A one-dimensional cluster A₂B with contact forces

The real line holds two bosons A of mass 3 and one particle B of mass 1. H = Σpᵢ²/2mᵢ + Σgᵢⱼδ(xᵢ − xⱼ) over three pairs (ħ = 1), where g(AA) = −4 and g(AB) = −3. Is A₂B stable, and where is the bottom E of its spectrum?

Decimal bounds, including those on the margin of stability, are rounded outwards (lower ones down, upper ones up). Percentages come from the printed bounds.

A pair of reduced mass μ has the cusp exp(−κ|x|), with κ = −μg: κ(AA) = 4 × 3/2 = 6 and κ(AB) = 3 × 3/4 = 9/4. So A₂ is bound at −½ × 6 × 4 = −12 and AB is bound at −½ × 9/4 × 3 = −27/8.

Hall–Post: the internal kinetic energy is the sum of the pairs' relative ones with weights (mᵢ + mⱼ)/7, and each weight divides that pair's energy. That gives E ≥ −12/(6/7) − 2 × (27/8)/(4/7) = −413/16 = −25.8125.

Barta: E is at least the least Hψ/ψ of any positive ψ. The product ψ of the three cusps cancels every δ, and decays in each gap at the rate a = Σκ of the pairs spanning it. With vᵢ = −∂ᵢ ln ψ/mᵢ, the two orderings up to reflection have
ordering | a | v | Hψ/ψ = −Σ½mv² | probability
AAB | 33/4, 9/2 | −11/4, 5/4, 9/2 | −363/32 − 75/32 − 81/8 = −381/16 | 11/14
ABA | 33/4, 33/4 | −11/4, 0, 11/4 | −363/32 − 363/32 = −363/16 | 3/14
The least value, in AAB, proves E ≥ −381/16 = −23.8125. The probabilities go as 1/Πa, halved for ABA with no separate mirror image, and averaging gives E ≤ −165/7 ≤ −23.5714.

The v need not be a gradient. Squaring ∂ᵢ + mᵢvᵢ proves E ≥ −max Σ½mv² whenever the separation speeds of two neighbours, before and after their exchange, add up to at least −2g: 8 for AA and 6 for AB. The optimum rounds to this, with v reversed and negated in mirror images.
ordering | v | Σ½mv²
AAB | −2.74, 1.26, 4.46 | 23.5886
ABA | −2.8, 0, 2.8 | 23.52
In AAB, for instance, AA has 2 × 4 = 8 and AB has 3.2 + 2.8 = 6 with ABA. Hence E ≥ −23.5886.

For an upper bound, let the rate in a gap depend freely on the two groups that it separates: a = 8.3 for A–AB and 4.5 for B–A₂.
ordering | probability | v | Σ½mv² | contacts Σga
AAB | 0.7867 | −83/30, 19/15, 4.5 | 24.01 | −33.2 − 13.5 = −46.7
ABA | 0.2133 | −83/30, 0, 83/30 | 22.96 | −24.9 − 24.9 = −49.8
The unrounded entries give E ≤ −23.5717, and sums of 3, 8 and 24 such functions, with identical particles told apart and then symmetrized, give −23.5726, −23.5729 and −23.5729 (0.48 s).

Against E ≤ −23.5729, relative gaps are 9.5% for Hall–Post, 1.0% for Barta and 0.0059% for the unrounded v, whose bound is −23.5743 (5 ms). Uncertified, the optimum's multipliers (and the trial state) give probability 0.791 (0.788) to AAB and 0.209 (0.212) to ABA, while ⟨δ⟩ is 6.50 (6.51) for AA and 3.52 (3.52) for AB.

Thresholds are −12 for B + A₂ and −27/8 for A + AB. So A₂B is stable, by at least 11.5729 and at most 11.5743, against B + A₂.